Stark shift of formyl isocyanate at 50 kV/cm

Treat formyl isocyanate (SMILES O=C=NC=O), with the dihedral O–C–N–C near 0°, as a rigid rotor with principal axes a, b and c, ignoring nuclear spin and any torsion or inversion (whose tunnelling can average away a component of a real dipole). Its calculated dipole (B3LYP/def2-SVPD) is 0.11 D along the a axis and 2.01 D along the b axis. With no angular momentum about the field, a state is a function of the field's direction n = (x, y, z) in the frame (a, b, c). In GHz, with its rounded rotational constants, a coupling of 0.5034 per D·kV/cm and L = −i n×∇ on the unit sphere,

H = 23.1 L_x² + 3.12 L_y² + 2.75 L_z² − 2.8x − 50.6y.

Bound its lowest eigenvalue E, and how well 50 kV/cm orients the dipole. All claims are about this model, not about experiment.

Bounds, including derived ones and any figure marked "at least", are rounded outwards (lower ones down, upper ones up), and the field term's minimum is rounded down. Gaps and percentages come from the printed bounds.

The field term alone gives E ≥ −50.6775. To use the kinetic energy, take Barta's bound E ≥ min Hψ/ψ with ψ = exp(k·n). The linear part of this local energy is (5.87k_x − 2.8)x + (25.85k_y − 50.6)y, when k_z = 0, and the rest is −23.1(n×k)_x² − 3.12(n×k)_y² − 2.75(n×k)_z². Cancelling the linear part, with k ≈ (0.477, 1.96, 0), proves E ≥ −89.3, worse than before. The better choice k = (0, 0.9, 0) has

Hψ/ψ ≈ −2.8x − 27.335y − 2.228x² − 18.711z².

Add 18.72(x² + y² + z² − 1), which is zero, and complete the squares:

16.49(x − 0.08489)² + 18.72(y − 0.7301)² + 0.009z² − 28.818.

Done in exact fractions, this gives E ≥ −28.82.

From above, k = (0.2, 1.3, 0) has |⟨n⟩| = coth 2|k| − 1/(2|k|) = 0.63029, with |k| = 1.3153, and energy (0.63029/1.3153)(2.935·0.2² + 12.925·1.3² − 2.8·0.2 − 50.6·1.3). Hence E ≤ −21.2.

For a convergent ladder, keep the spherical harmonics up to J, and within the rest replace the field term by its minimum, about −50.6775. That lowers H and leaves only shell J + 1 coupled; higher shells lie above 2.75(J + 2)(J + 3) − 50.6775. At J = 0 the coupled levels solve E = −2.8²/[3(−44.81 − E)] − 50.6²/[3(−24.83 − E)], the rest of shell 1 lies at −24.46, and the bound is the least of all these.

J | lower | Ritz (upper) | gap/|E| | time
0 | −46 | 0 | 206% | 5 ms
1 | −39 | −19 | 89% | 6 ms
2 | −23.7 | −21.9 | 8.0% | 5 ms
3 | −22.403 | −22.330 | 0.33% | 8 ms
4 | −22.3624 | −22.3601 | 0.010% | 9 ms
5 | −22.361493 | −22.361442 | 0.00023% | 10 ms
6 | −22.361478 | −22.361477 | 4.5×10⁻⁶% | 10 ms

So the exponentials miss E by 29% from below and 5.2% from above, and the ladder passes them at J = 2 and J = 2. Second-order perturbation theory, −(2.8²/5.87 + 50.6²/25.85)/3 = −33.5, is too low by at least 11. Harmonic libration about the field, with quanta 16.70 and 48.32, gives half their sum less 50.6775, or −18.17, too high by at least 4.1. Taken alone, the dipole along a gives [−0.42310, −0.42309] and the dipole along b gives [−22.269, −22.268]; their sum is too low by at least 0.32.

E is concave in the field, and its slope against the relative field is −√(2.8² + 50.6²)⟨cos⟩, for the angle between dipole and field. At 49.5 and 50.5 kV/cm it is at least −22.02395 and −22.69999, against at most −22.36147 midway. So (−22.02395 + 22.36147)/0.01 ≤ √(2.8² + 50.6²)⟨cos⟩ ≤ (−22.36147 + 22.69999)/0.01, and for formyl isocyanate ⟨cos⟩ lies in [0.6660, 0.6680]. The last Ritz state has ⟨n⟩ = (0.066, 0.664, 0), uncertified, for a dipole along (0.055, 0.998, 0). The next eigenvalue of this H, 5.87 above E without a field, lies in [−8.299740, −8.299726] by the last row's matrices, which is 14.0617 to 14.0618 above it.

Gaps and ratios use the printed bounds unless stated. Intermediate decimals and uncertified values are each rounded from full precision. The comparisons with E use the table's best bounds, which are tighter than the worked exponentials'.